Boundary terms in a cluster bound for the infinite-U Hubbard model on a chain with triangles and two sites per cell at n = 1/3

Spin-½ electrons move on an infinite one-dimensional lattice with sites A and B in each cell, and the operators c are projected so that no site is doubly occupied. Each cell's bonds, with the far end's cell offset in brackets, are of three types:
  α: A–B
  β: A–B(1), B–A(1)
  γ: B–B(1)
Coordination numbers are 3 for A, and 5 for B.

  H = −Σ_bonds t T_ij,

with T_ij = Σ_σ (c†_iσ c_jσ + h.c.) and n_i = n_i↑ + n_i↓. Here t = 1. There are n = 1/3 electrons per site, or 2/3 per cell, and e is the ground-state energy per site.

Take the cluster A0 B0 A1 B1 A2 B2, with sites numbered 1 to 6 in that order. Sites are named by position, so B1 is site B of cell 1. Which equalities between the means of equivalent operators raise its lower bound on e most, starting from equal weights?

Bounds are rounded outwards (lower ones down, upper ones up). Gaps and percentages come from the printed numbers.

Averaging a ground state over the lattice's symmetries keeps its energy and gives equivalent terms equal means. So if a cluster operator h has the same total coefficient, for each type of term, as one cell of H − μ Σ n_i, then 2e − (2/3)μ = ⟨h⟩, which is at least the lowest level λ of h over all sectors of particle number and Sᶻ. Each bound has its own best μ, and a cluster's means refer to a mixture of the lowest states of h with the right density. The cluster has the bonds α 12 34 56, β 14 23 36 45, γ 24 46. Equal weights give
  h = −(1/3)(T_12 + T_34 + T_56) − 0.5(T_14 + T_23 + T_24 + T_36 + T_45 + T_46) − μ[(1/3)(n_1 + n_2 + n_3 + n_4 + n_5 + n_6)],
and e ≥ −1.1129 at μ ≈ −0.01. The largest sector has 90 states. Some of the means that should agree are (uncertified)
  T_14 0.532, T_23 0.602;
  n_1 0.235, n_3 0.369;
  n_2 0.363, n_4 0.435.

Upper bounds come from trial states. Uncorrelated sites, filled at random, have energy 0. A Fermi sea with one fixed spin direction on each site (a net spin of 0.17 per site) gives e ≤ −0.7937. Matrix-product states of bond dimension 16, 40 and 100 give e ≤ −0.9404, −0.9467 and −0.9476. A gap is the distance from a lower bound to −0.9476, relative to the energy 0.9476 gained over the uncorrelated sites.

If operators F and G are equivalent in the lattice, a multiple of F − G may be added to h, and the best one forces ⟨F⟩ = ⟨G⟩. Below, operators are averaged over the permutations generated by (1 5)(2 6). For the five types of operator whose means disagree most, among simple ones on up to three orbitals, imposing just the most violated relation gives
  n_3 − n_1, with mean 0.134: e ≥ −1.1048;
  n_4 T_23 − n_2 T_14, with mean 0.119: e ≥ −1.0894;
  n_3 n_4 − n_1 n_2, with mean 0.101: e ≥ −1.0894;
  n_3 T_24 − n_1 T_24, with mean 0.096: e ≥ −1.1014;
  n_3 T_14 − n_1 T_23, with mean 0.091: e ≥ −1.0894.
Each step below makes such trials and keeps the best, reoptimizing all coefficients. An arrow is a translation, and ~ another symmetry.
step | F | G | their sites | ⟨F⟩, ⟨G⟩ before | both after | lower bound | its rise as a share of the starting gap
1 | n_4 T_23 | n_2 T_14 | B1 B0 A1 ~ B0 A0 B1 | 0.233, 0.114 | 0.155 | −1.0894 | 14%
2 | n_4 T_12 | n_2 T_34 | B1 A0 B0 ~ B0 A1 B1 | 0.157, 0.138 | 0.148 | −1.0885 | 0.5%
3 | T_23 | T_14 | B0 A1 ~ A0 B1 | 0.557, 0.529 | 0.543 | −1.0872 | 0.8%
4 | T_12 | T_34 | A0 B0 → A1 B1 | 0.540, 0.517 | 0.530 | −1.0869 | 0.2%

Steps 1 and 2 bring in operators that h did not contain. Rounded to three decimals, the final certificate, at μ = −0.301, adds to h
  0.743(n_4 T_23 − n_2 T_14) + 0.364(n_4 T_12 − n_2 T_34) + 0.212(T_23 − T_14) + 0.067(T_12 − T_34).
With 0, 1, 2, … electrons the lowest levels are about 0.00, −1.38, −1.973, −1.970, −1.72, −1.27, 0.60. The proved minimum gives e ≥ [−1.9730 − 0.301 × 2/3]/2 ≥ −1.0869.

Optimizing the weights of H's terms imposes 4 relations and gives −1.0861. Whole families, with S_i the spin at i and S_ij = ½ c†_i σ c_j + h.c. (σ being the Pauli matrices), add to that:
family | more relations | lower bound | share of that gap closed
+ n_i n_j | 2 | −1.0855 | 0.4%
+ n_k T_ij | 6 | −1.0855 | 0.4%
+ S_k·S_ij | 6 | −1.0856 | 0.4%
+ S_i·S_j | 2 | −1.0856 | 0.4%
+ the families on up to two orbitals together | 4 | −1.0855 | 0.4%
+ the families on up to three orbitals together | 24 | −1.0855 | 0.4%
The single families' largest mismatches at the optimized weights are n_1 n_2 0.061 against n_3 n_4 0.059; n_2 T_14 0.162 against n_4 T_23 0.160; S_4·S_23 −0.120 against S_2·S_14 −0.121; S_3·S_4 −0.044 against S_1·S_2 −0.045.
The families n_k n_i n_j and n_k S_i·S_j, with eight relations in all, gain next to nothing alone and have no row. The last row took <0.1 s from a warm start, and the four chosen relations reach 95% of its gain over their starting point.

The gap 0.1379 of the best bound splits among the terms of H by the difference of their uncertified means:
term | coefficient per site | mean in the bound | in the best trial state | part of the gap
T_ij on α bonds | −0.5 | 0.5316 | 0.5307 | 0.0005
T_ij on β bonds | −1 | 0.5397 | 0.4450 | 0.0947
T_ij on γ bonds | −0.5 | 0.5600 | 0.4747 | 0.0427

Result: −1.0855 ≤ e ≤ −0.9476, a gap of 15%. The lower bound comes from adding the family n_i n_j, by a separate certificate that is not shown. The best mean-field energy found, −0.7937, is too high by 0.1539 to 0.2918.